Checking a proposed bound for the Majorana–Hubbard model on a graph of eight sites and ten bonds

The γᵢ are Hermitian, with γᵢγⱼ + γⱼγᵢ = 2δᵢⱼ, and act on 16 states, of both fermion parities. A string is a Hermitian product such as iγ₁γ₂, and squares to 1. A bound on the lowest eigenvalue E₀ is claimed by adding the numbered lines. Is the proof sound, and is the claim true?
  (a) H = 3iγ₁γ₂ + 3iγ₁γ₃ + 3iγ₂γ₄ + 3iγ₃γ₄ + 3iγ₃γ₅ + 3iγ₄γ₆ + 3iγ₄γ₇ + 3iγ₅γ₇ + 3iγ₆γ₈ + 3iγ₇γ₈ + γ₁γ₂γ₃γ₄ + γ₃γ₄γ₅γ₇ + γ₄γ₆γ₇γ₈
    (1) 3iγ₁γ₃ + 3iγ₂γ₄ + γ₁γ₂γ₃γ₄ ≥ −5, as the strings commute, and their product keeps the three terms from all being negative
    (2) 3iγ₄γ₇ + 3iγ₆γ₈ + γ₄γ₆γ₇γ₈ ≥ −5, as one term is frustrated
    (3) 3iγ₁γ₂ ≥ −3
    (4) 3iγ₃γ₄ + 3iγ₃γ₅ + 3iγ₄γ₆ ≥ −3√3, as these anticommute
    (5) γ₃γ₄γ₅γ₇ ≥ −1
    (6) 3iγ₅γ₇ + 3iγ₇γ₈ ≥ −3√2, as these anticommute
    Claim: E₀ ≥ −14 − 3√2 − 3√3
  (b) H = 3iγ₁γ₂ + 3iγ₁γ₃ + iγ₂γ₄ + 3iγ₃γ₄ + 3iγ₃γ₅ + iγ₄γ₆ + 3iγ₄γ₇ + 3iγ₅γ₇ + 3iγ₆γ₈ + 3iγ₇γ₈ + γ₁γ₂γ₃γ₄ + 3γ₃γ₄γ₅γ₇ + γ₄γ₆γ₇γ₈
    (1) 3iγ₄γ₇ + 3iγ₆γ₈ + γ₄γ₆γ₇γ₈ ≥ −5, as one term is frustrated
    (2) 3iγ₁γ₃ + iγ₂γ₄ + γ₁γ₂γ₃γ₄ ≥ −3, as one term is frustrated
    (3) 3iγ₁γ₂ ≥ −3
    (4) 3iγ₃γ₄ + 3iγ₃γ₅ ≥ −3√2, as these anticommute
    (5) iγ₄γ₆ ≥ −1
    (6) 3iγ₅γ₇ + 3γ₃γ₄γ₅γ₇ + 3iγ₇γ₈ ≥ −3√3, as these anticommute
    Claim: E₀ ≥ −12 − 3√2 − 3√3

Proved bounds are rounded outwards (lower ones down, upper ones up). Percentages come from the rounded numbers as printed.

(a) Line by line:
(1) (iγ₁γ₃)(iγ₂γ₄) = γ₁γ₂γ₃γ₄, so when the first two terms are negative the third is positive. The cheapest term to give up leaves −5.
(2) (iγ₄γ₇)(iγ₆γ₈) = γ₄γ₆γ₇γ₈, so when the first two terms are negative the third is positive. The cheapest term to give up leaves −5.
(3) (3iγ₁γ₂)² = 9, so the minimum is −3.
(4) iγ₃γ₅ and iγ₄γ₆ commute, and leave the cross term 2(3iγ₃γ₅)(3iγ₄γ₆) = 18γ₃γ₄γ₅γ₆. The square is 27 + 18γ₃γ₄γ₅γ₆, so the minimum is −3√5, not −3√3.
(5) (γ₃γ₄γ₅γ₇)² = 1, so the minimum is −1.
(6) (3iγ₅γ₇ + 3iγ₇γ₈)² = 18, so the minimum is −3√2.
The left sides add up to H. With line (4) corrected, the argument proves only E₀ ≥ −5 − 5 − 3 − 3√5 − 1 − 3√2 = −14 − 3√2 − 3√5 ≥ −24.9509, against the claimed −14 − 3√2 − 3√3 ≈ −23.4388.

For an upper bound, start from the state with iγ₁γ₂ = iγ₃γ₅ = iγ₄γ₆ = iγ₇γ₈ = −1. With c = cos θ and s = sin θ, U = exp(iθG/2) has U†PU = cP + i·sPG if P anticommutes with G. Apply U in turn for
  G = iγ₃γ₆, c₁ = 15/17, s₁ = 8/17
  G = iγ₅γ₈, c₂ = 4/5, s₂ = 3/5
  G = iγ₂γ₆, c₃ = 24/25, s₃ = 7/25
  G = γ₁γ₂γ₃γ₆, c₄ = 24/25, s₄ = 7/25
Only products of the fixed strings have nonzero means in the starting state, so ⟨iγ₁γ₂⟩ = −c₃ = −24/25, ⟨iγ₁γ₃⟩ = ⟨iγ₄γ₇⟩ = 0, ⟨iγ₂γ₄⟩ = −c₁s₃c₄ + s₁s₃s₄ = −2128/10625, ⟨iγ₃γ₄⟩ = −s₁c₄ − c₁s₄ = −297/425, ⟨iγ₃γ₅⟩ = −c₁c₂c₄ + s₁c₂s₄ = −1216/2125, ⟨iγ₄γ₆⟩ = −c₁c₃c₄ + s₁c₃s₄ = −7296/10625, ⟨iγ₅γ₇⟩ = −s₂ = −3/5, ⟨iγ₆γ₈⟩ = −s₁s₂c₃c₄ − c₁s₂c₃s₄ = −21384/53125, ⟨iγ₇γ₈⟩ = −c₂ = −4/5, ⟨γ₁γ₂γ₃γ₄⟩ = −s₁c₃c₄ − c₁c₃s₄ = −7128/10625, ⟨γ₃γ₄γ₅γ₇⟩ = −s₁s₂c₄ − c₁s₂s₄ = −891/2125, ⟨γ₄γ₆γ₇γ₈⟩ = −c₁c₂c₃c₄ + s₁c₂c₃s₄ = −29184/53125. This gives ⟨H⟩ = 3·(−24/25) + 3·(−2128/10625) + 3·(−297/425) + 3·(−1216/2125) + 3·(−7296/10625) + 3·(−3/5) + 3·(−21384/53125) + 3·(−4/5) − 7128/10625 − 891/2125 − 29184/53125 ≤ −16.4011. That does not contradict the claim.

On any set of mutually anticommuting strings P, Σ⟨P⟩² ≤ 1, because the operator Σ⟨P⟩P has the mean Σ⟨P⟩² and squares to that same number. These inequalities can be added with weights. The weighted sets
  5 × {iγ₁γ₂, iγ₁γ₃}
  3 × {iγ₁γ₃, iγ₃γ₄, iγ₃γ₅}
  2 × {iγ₃γ₅, γ₁γ₂γ₃γ₄}
  6 × {iγ₂γ₄, iγ₃γ₄, iγ₄γ₆, iγ₄γ₇}
  1 × {iγ₃γ₅, iγ₅γ₇}
  2 × {iγ₂γ₄, iγ₄γ₆, γ₃γ₄γ₅γ₇}
  3 × {iγ₄γ₇, iγ₅γ₇, iγ₇γ₈}
  5 × {iγ₆γ₈, iγ₇γ₈}
  2 × {iγ₅γ₇, γ₄γ₆γ₇γ₈}
add up to 5⟨iγ₁γ₂⟩² + 8⟨iγ₁γ₃⟩² + 8⟨iγ₂γ₄⟩² + 9⟨iγ₃γ₄⟩² + 6⟨iγ₃γ₅⟩² + 8⟨iγ₄γ₆⟩² + 9⟨iγ₄γ₇⟩² + 6⟨iγ₅γ₇⟩² + 5⟨iγ₆γ₈⟩² + 8⟨iγ₇γ₈⟩² + 2⟨γ₁γ₂γ₃γ₄⟩² + 2⟨γ₃γ₄γ₅γ₇⟩² + 2⟨γ₄γ₆γ₇γ₈⟩² ≤ 29. By Cauchy–Schwarz, with each squared coupling divided by its coefficient in that sum,
  ⟨H⟩² ≤ 29·(9/5 + 9/8 + 9/8 + 9/9 + 9/6 + 9/8 + 9/9 + 9/6 + 9/5 + 9/8 + 1/2 + 1/2 + 1/2) = 2117/5,
so E₀ ≥ −20.5767. The claim is true, though its proof was not sound.

Hence −20.5767 ≤ E₀ ≤ −16.4011, a gap of 25% of the trial energy's depth below the spectrum's mean (at 0). Numerically (uncertified) E₀ ≈ −16.6247, so the lower bound has 95% of the slack.

(b) Line by line:
(1) (iγ₄γ₇)(iγ₆γ₈) = γ₄γ₆γ₇γ₈, so when the first two terms are negative the third is positive. The cheapest term to give up leaves −5.
(2) (iγ₁γ₃)(iγ₂γ₄) = γ₁γ₂γ₃γ₄, so when the first two terms are negative the third is positive. The cheapest term to give up leaves −3.
(3) (3iγ₁γ₂)² = 9, so the minimum is −3.
(4) (3iγ₃γ₄ + 3iγ₃γ₅)² = 18, so the minimum is −3√2.
(5) (iγ₄γ₆)² = 1, so the minimum is −1.
(6) iγ₅γ₇ and γ₃γ₄γ₅γ₇ commute, and leave the cross term 2(3iγ₅γ₇)(3γ₃γ₄γ₅γ₇) = −18iγ₃γ₄. The square is 27 − 18iγ₃γ₄, so the minimum is −3√5, not −3√3.
The left sides add up to H. With line (6) corrected, the argument proves only E₀ ≥ −5 − 3 − 3 − 3√2 − 1 − 3√5 = −12 − 3√2 − 3√5 ≥ −22.9509, against the claimed −12 − 3√2 − 3√3 ≈ −21.4388.

For an upper bound, start from the state with iγ₁γ₂ = iγ₃γ₄ = iγ₅γ₇ = iγ₆γ₈ = −1. Apply U in turn for
  G = iγ₅γ₈, c₁ = 24/25, s₁ = −7/25
  G = iγ₃γ₆, c₂ = 40/41, s₂ = −9/41
  G = iγ₂γ₃, c₃ = 40/41, s₃ = 9/41
Then ⟨iγ₁γ₂⟩ = −c₃ = −40/41, ⟨iγ₁γ₃⟩ = −s₃ = −9/41, ⟨iγ₂γ₄⟩ = c₂s₃ = 360/1681, ⟨iγ₃γ₄⟩ = −c₂c₃ = −1600/1681, ⟨iγ₃γ₅⟩ = −s₁s₂c₃ = −504/8405, ⟨iγ₄γ₆⟩ = s₂ = −9/41, ⟨iγ₄γ₇⟩ = 0, ⟨iγ₅γ₇⟩ = −c₁ = −24/25, ⟨iγ₆γ₈⟩ = −c₁c₂ = −192/205, ⟨iγ₇γ₈⟩ = s₁ = −7/25, ⟨γ₁γ₂γ₃γ₄⟩ = −c₂ = −40/41, ⟨γ₃γ₄γ₅γ₇⟩ = −c₁c₂c₃ = −1536/1681, ⟨γ₄γ₆γ₇γ₈⟩ = −s₁s₂ = −63/1025. This gives ⟨H⟩ = 3·(−40/41) + 3·(−9/41) + 360/1681 + 3·(−1600/1681) + 3·(−504/8405) − 9/41 + 3·(−24/25) + 3·(−192/205) + 3·(−7/25) − 40/41 + 3·(−1536/1681) − 63/1025 ≤ −16.9341. That does not contradict the claim.

The weighted sets
  2 × {iγ₁γ₂, iγ₁γ₃}
  3 × {iγ₁γ₃, iγ₃γ₄, iγ₃γ₅}
  2 × {iγ₂γ₄, iγ₄γ₆, γ₃γ₄γ₅γ₇}
  3 × {iγ₄γ₇, iγ₅γ₇, iγ₇γ₈}
  2 × {iγ₆γ₈, iγ₇γ₈}
  1 × {γ₁γ₂γ₃γ₄, γ₄γ₆γ₇γ₈}
add up to 2⟨iγ₁γ₂⟩² + 5⟨iγ₁γ₃⟩² + 2⟨iγ₂γ₄⟩² + 3⟨iγ₃γ₄⟩² + 3⟨iγ₃γ₅⟩² + 2⟨iγ₄γ₆⟩² + 3⟨iγ₄γ₇⟩² + 3⟨iγ₅γ₇⟩² + 2⟨iγ₆γ₈⟩² + 5⟨iγ₇γ₈⟩² + ⟨γ₁γ₂γ₃γ₄⟩² + 2⟨γ₃γ₄γ₅γ₇⟩² + ⟨γ₄γ₆γ₇γ₈⟩² ≤ 13. By Cauchy–Schwarz,
  ⟨H⟩² ≤ 13·(9/2 + 9/5 + 1/2 + 9/3 + 9/3 + 1/2 + 9/3 + 9/3 + 9/2 + 9/5 + 1 + 9/2 + 1) = 4173/10,
so E₀ ≥ −20.4280. The claim is true, though its proof was not sound.

Hence −20.4280 ≤ E₀ ≤ −16.9341, a gap of 21% of the trial energy's depth below the spectrum's mean (at 0). Numerically E₀ ≈ −17.1339, so the lower bound has 94% of the slack.